Entropy of a sixteen-vertex model on the square lattice

Each edge of the infinite square lattice is empty (0) or carries a bond (1). A vertex has Boltzmann weight 1 with no bond, one bond, two bonds at a right angle, three bonds or four bonds; and is otherwise forbidden. Bound κ = lim Z^(1/N), where Z sums these weights on a rectangle of N vertices, with the outgoing edges free. The entropy per vertex is ln κ.

Bounds are rounded outwards (lower ones down, upper ones up). Gaps and percentages come from the printed numbers.

Let λₙ and μₙ be the growth factors of Z per row on an open strip and on a cylinder, with rows of n vertices. Building Z column by column instead uses a matrix S that is symmetric, because the weights are mirror symmetric. Rayleigh's principle for S, with half of a strip as trial vector, gives κ^(n−m) ≥ λₙ/λₘ for even m < n, and tr Sⁿ gives κⁿ ≤ μₙ for even n (Calkin–Wilf).

Each growth factor is the top eigenvalue of a transfer matrix T, in which a row stands for the n edges that lead to the next. Rows equivalent under spatial symmetry or exchanging 0 with 1 form one class. Entry (i, j) sums the weights of all rows of class j that can follow one of class i. Rows that are forbidden, or that nothing can follow, are left out.

With no vertices a row is one free edge, so λ₀ = 2.
Strip of 1, on 0 alone: λ₁ = 7.
Strip of 2, on 00, 01: T = [13 12; 12 12], so λ₂ = (25 + √577)/2 ≈ 24.510.
Cylinder of 2, joined both ways round, on 00, 01: T = [7 6; 6 6], so μ₂ = (13 + √145)/2 ≈ 12.521.
Strip of 3, on 000, 001, 010: T = [24 44 21; 22 44 20; 21 40 21] has the characteristic factor x³ − 89x² + 275x − 204, so λ₃ ≈ 85.823.
Cylinder of 3, on 000, 001: T = [12 33; 11 31], so μ₃ = (43 + 7√37)/2 ≈ 42.790.
Strip of 4, on 0000, 0001, 0010, 0011, 0101, 0110: T = [45 80 78 40 36 38; 40 81 72 39 36 38; 39 72 75 38 34 36; 40 78 76 44 34 36; 36 72 68 34 38 32; 38 76 72 36 32 42] maps (25, 24, 23, 24, 22, 23) to (7465, 7202, 6916, 7252, 6580, 6964), so 7465/25 ≤ λ₄ ≤ 6964/23. Numerically, λ₄ ≈ 300.51.
Cylinder of 4, on 0000, 0001, 0011, 0101: T = [23 80 40 18; 20 75 38 17; 20 76 40 16; 18 68 32 18] maps (58, 54, 55, 49) to (8736, 8133, 8248, 7358), so 8248/55 ≤ μ₄ ≤ 8736/58. Numerically, μ₄ ≈ 150.40.
Strip of 5, on 00000, 00001, 00010, 00011, 00100, 00101, 00110, 01001, 01010, 01110: T = [85 148 144 144 73 132 140 132 63 68; 74 150 130 142 66 131 134 133 60 70; 72 130 141 136 62 120 132 126 63 64; 72 142 136 156 68 131 138 127 60 66; 73 132 124 136 80 132 138 120 56 63; 66 131 120 131 66 131 120 119 60 60; 70 134 132 138 69 120 144 128 56 69; 66 133 126 127 60 119 128 141 52 60; 63 120 126 120 56 120 112 104 71 64; 68 140 128 132 63 120 138 120 64 79] maps (26, 25, 24, 25, 24, 23, 24, 23, 22, 24) to (27168, 26216, 25142, 26368, 25346, 24120, 25492, 24316, 22944, 25288), so 22944/22 ≤ λ₅ ≤ 25492/24. Numerically, λ₅ ≈ 1052.2.
Cylinder of 6, on 000000, 000001, 000011, 000101, 000111, 001001, 001011, 010101: T = [82 414 396 360 192 183 360 54; 69 374 372 338 184 172 342 51; 66 372 388 334 194 174 348 48; 60 338 334 329 171 151 310 55; 64 368 388 342 200 166 340 52; 61 344 348 302 166 179 340 40; 60 342 348 310 170 170 332 44; 54 306 288 330 156 120 264 66] maps (13, 12, 12, 11, 12, 11, 11, 10) to (23563, 21939, 22202, 20136, 22152, 20520, 20472, 18216), so 23563/13 ≤ μ₆ ≤ 20520/11. Numerically, μ₆ ≈ 1843.1.

Each eigenvalue lies between a Rayleigh quotient and the largest ratio (Tv)ᵢ/vᵢ of a positive vector (Collatz–Wielandt), and what follows uses those enclosures unrounded, or the exact values. The table takes the best m, and gives the least gap so far in ln κ over the entropy, Δ ≈ 1.25 per vertex.
n | m | κ ≥ | κ ≤ | gap/Δ | time
1 | 0 | 3.5000 | – | – | <0.01 s
2 | 0 | 3.5007 | 3.5385 | 0.86% | <0.01 s
3 | 2 | 3.5015 | – | 0.84% | <0.01 s
4 | 2 | 3.50150 | 3.50197 | 0.011% | <0.01 s
5 | 4 | 3.50150 | – | 0.011% | <0.01 s
6 | 4 | 3.5015099 | 3.5015185 | 0.00020% | <0.01 s
7 | 6 | 3.5015099 | – | 0.00020% | <0.01 s
8 | 6 | 3.50150999 | 3.50151019 | 4.6×10⁻⁶% | <0.01 s
9 | 8 | 3.50150999 | – | 4.6×10⁻⁶% | <0.01 s
10 | 8 | 3.5015099915 | 3.5015099964 | 1.1×10⁻⁷% | 0.01 s

Parity matters here: μ₃^(1/3) = 3.4977 is below κ.

Altogether 1.2531943016 ≤ ln κ ≤ 1.2531943031. Averaging each vertex weight independently, like Pauling, gives κ ≈ 4 × 14/16 = 3.5000, whose logarithm lies 0.035% of Δ below the lower bound.